Is there a complete gap above band 1 of a face-centred cubic lattice with space group F4̄3m?

An atom in the infinite continuum has H = −∇² + V with

V = 4 cos x cos y cos z − 5 sin x sin y sin z.

Lengths are in units of a/2π and energies of (2πħ/a)²/2m, for a cube of side a. Reciprocal vectors G = (h, j, l) have integer entries that are all even or all odd, and |G|² = h² + j² + l². Bound Δ = min E₂(k) − max E₁(k), over the whole Brillouin zone of the primitive cell.

Bounds are rounded outwards (lower ones down, upper ones up), and squared distances are rounded up. Percentages and bounds on Δ come from the printed numbers, unless marked “before rounding” or “by slope”.

Term by term V ≥ −(4×1 + 5×1) = −9, and subdividing the cell proves V ≥ v = −5.01. Treated as separate oscillators (uncertified), the wells give Δ ≈ 0.51.

well at (in units of π) | per primitive cell | V | curvatures κ | quanta √(2κ) | lowest level
(1/2, 1/2, 1/2) | 1 | −5.00 | 5.00, 5.00, 5.00 | 3.16, 3.16, 3.16 | −0.26
(0, 0, 1) | 1 | −4.00 | 4.00, 4.00, 4.00 | 2.83, 2.83, 2.83 | 0.25

Symmetry and time reversal leave 1/48 of the zone, a polyhedron with corners Γ = (0, 0, 0), L = (1/2, 1/2, 1/2), X = (1, 0, 0), U = (1, 1/4, 1/4), K = (3/4, 3/4, 0) and W = (1, 1/2, 0), where |k|² ≤ 5/4. Plane waves up to a cutoff give upper bounds. On the rest H(k) ≥ d(G) = (|G| − |k|max)² − 5.01. If every d exceeds 0.7, subtracting Σ V|G⟩⟨G|V/(d − 0.7) over them (Schur) gives a lower matrix, whose levels below 0.7 are lower bounds at every k. Where a coarse search puts the edges, the two matrices give:

G² up to | waves | least d | E₁ at W | E₂ at X
8 | 27 | (√11 − 1.12)² − 5.01 ≈ −0.2 | ≤ −0.741, no lower bound | ≤ −0.262, no lower bound
16 | 65 | (√19 − 1.12)² − 5.01 ≈ 5.5 | [−0.925, −0.891] | [−0.463, −0.443]
27 | 169 | (√32 − 1.12)² − 5.01 ≈ 15.6 | [−0.90365, −0.90351] | [−0.450716, −0.450654]

With 169 waves, the symmetry points and corners show that Δ ≤ −0.45 + 0.904 = 0.454:

k | levels for V = 0 | E₁ | E₂
Γ | 0, 3 (×8) | [−1.361, −1.360] | [0.577, 0.578]
L | 3/4 (×2) | [−1.076, −1.075] | [−0.235, −0.234]
X | 1 (×2) | [−0.906, −0.905] | [−0.451, −0.450]
W | 5/4 (×4) | [−0.904, −0.903] | [−0.445, −0.444]
U | 9/8 (×3) | [−0.925, −0.924] | [−0.422, −0.421]

In between, use that H(k) − |k|² is affine in k. Cut the domain into eight cells and freeze the lowest state of each centre. Its energy is at least E₁ and convex in k, so the corners prove E₁ ≤ −0.655, as the worst cell keeps the better bound that the same test gave on a larger cell, from which it was cut:

corners (worst 6 cells) | top Ritz value there | bound kept from a larger cell
Γ, X, U, (1/2, 1/4, 0) | −1.147, −0.709, −0.641, −1.153 | −0.655 on Γ, X, U, W
(1/2, 1/8, 1/8), L, U, (1/2, 1/4, 0) | −1.131, −0.946, −0.726, −1.108 | –
(1/2, 1/4, 0), L, U, W | −1.001, −0.957, −0.814, −0.743 | –
(3/8, 3/8, 0), L, K, (1/2, 1/4, 0) | −1.138, −0.934, −0.744, −1.113 | –
(1/2, 1/4, 0), L, K, W | −1.010, −0.943, −0.831, −0.748 | –
(1/2, 1/4, 0), X, U, W | −0.972, −0.805, −0.832, −0.784 | –

For E₂, cut the domain afresh, and in each cell add to the lower matrix a large multiple of the projector on the centre's lowest state. That has rank one, so the least eigenvalue μ is still at most E₂. For any point c, μ − |k − c|² is concave in k, so its least value at the corners bounds the whole cell. With rounded entries this gives E₂ ≥ −0.596:

corners (worst 6 cells) | μ there | c | squared distance to c | least difference
Γ, L, K, W | 0.545, −0.307, −0.467, −0.560 | (0.88, 0.5, 0.12) | 1.039, 0.289, 0.094, 0.029 | −0.596
(1/2, 0, 0), X, (1/2, 1/8, 1/8), (1/2, 1/4, 0) | 0.050, −0.579, 0.012, −0.021 | X | 0.250, 0, 0.282, 0.313 | −0.579
(1/2, 1/8, 1/8), X, U, (1/2, 1/4, 0) | −0.011, −0.541, −0.529, −0.041 | (1, 0.11, 0.11) | 0.251, 0.025, 0.040, 0.282 | −0.569
(1/2, 1/4, 0), L, U, W | −0.095, −0.261, −0.492, −0.523 | (0.9, 0.45, 0.14) | 0.220, 0.293, 0.063, 0.033 | −0.556
(1/2, 1/8, 1/8), L, U, (1/2, 1/4, 0) | −0.004, −0.302, −0.541, −0.040 | (0.91, 0.3, 0.3) | 0.230, 0.249, 0.014, 0.261 | −0.555
(1/2, 1/4, 0), X, U, W | −0.134, −0.487, −0.470, −0.478 | (1, 0.24, 0) | 0.251, 0.058, 0.063, 0.068 | −0.546

Conversely, E₁ ≥ −0.90365 at W and E₂ ≤ −0.450654 at X, so Δ ≤ 0.452996. The slack is the distance to that, as a share of its size. Now bisect the worst cell repeatedly, each half keeping its parent's bound if that is better. Here the corner values and distances aren't rounded. For comparison, the last column uses only that √(E + 5.01) has slope at most 1 in k, with at least as many cells.

cells | max E₁ ≤ | min E₂ ≥ | Δ ≥ | slack | time | Δ ≥, by slope
3 + 3 | −0.632 | −0.598 | 0.034 | 92% | 0.1 s | −5.740
8 + 8 | −0.655 | −0.590 | 0.065 | 86% | 0.5 s | −3.836
40 + 40 | −0.806 | −0.500 | 0.306 | 32% | 2.6 s | −1.767
200 + 200 | −0.893 | −0.454 | 0.439 | 3.1% | 13 s | −0.634
800 + 800 | −0.90330 | −0.45073 | 0.45257 | 0.094% | 51 s | −0.143

So 0.45257 ≤ Δ ≤ 0.452996, and the gap is complete. Before rounding, the cutoff's uncertainty in the two levels behind the upper bound makes up 46% of this interval. Discarding the cells whose bounds rule them out puts the minimum within 0.28 of X, up to symmetry. The oscillator estimate is about 1.1 times the gap.

The same proof at other depths gives:

V scaled by | max E₁ | min E₂ | Δ
0.25 | [0.863, 0.867] | [0.835, 0.841] | [−0.032, −0.022]
0.5 | [0.354, 0.367] | [0.505, 0.511] | [0.138, 0.157]
0.75 | [−0.241, −0.231] | [0.056, 0.060] | [0.287, 0.301]
1 | [−0.90365, −0.90330] | [−0.45073, −0.450654] | [0.45257, 0.452996]

The gap opens between 0.25 and 0.5 times this depth.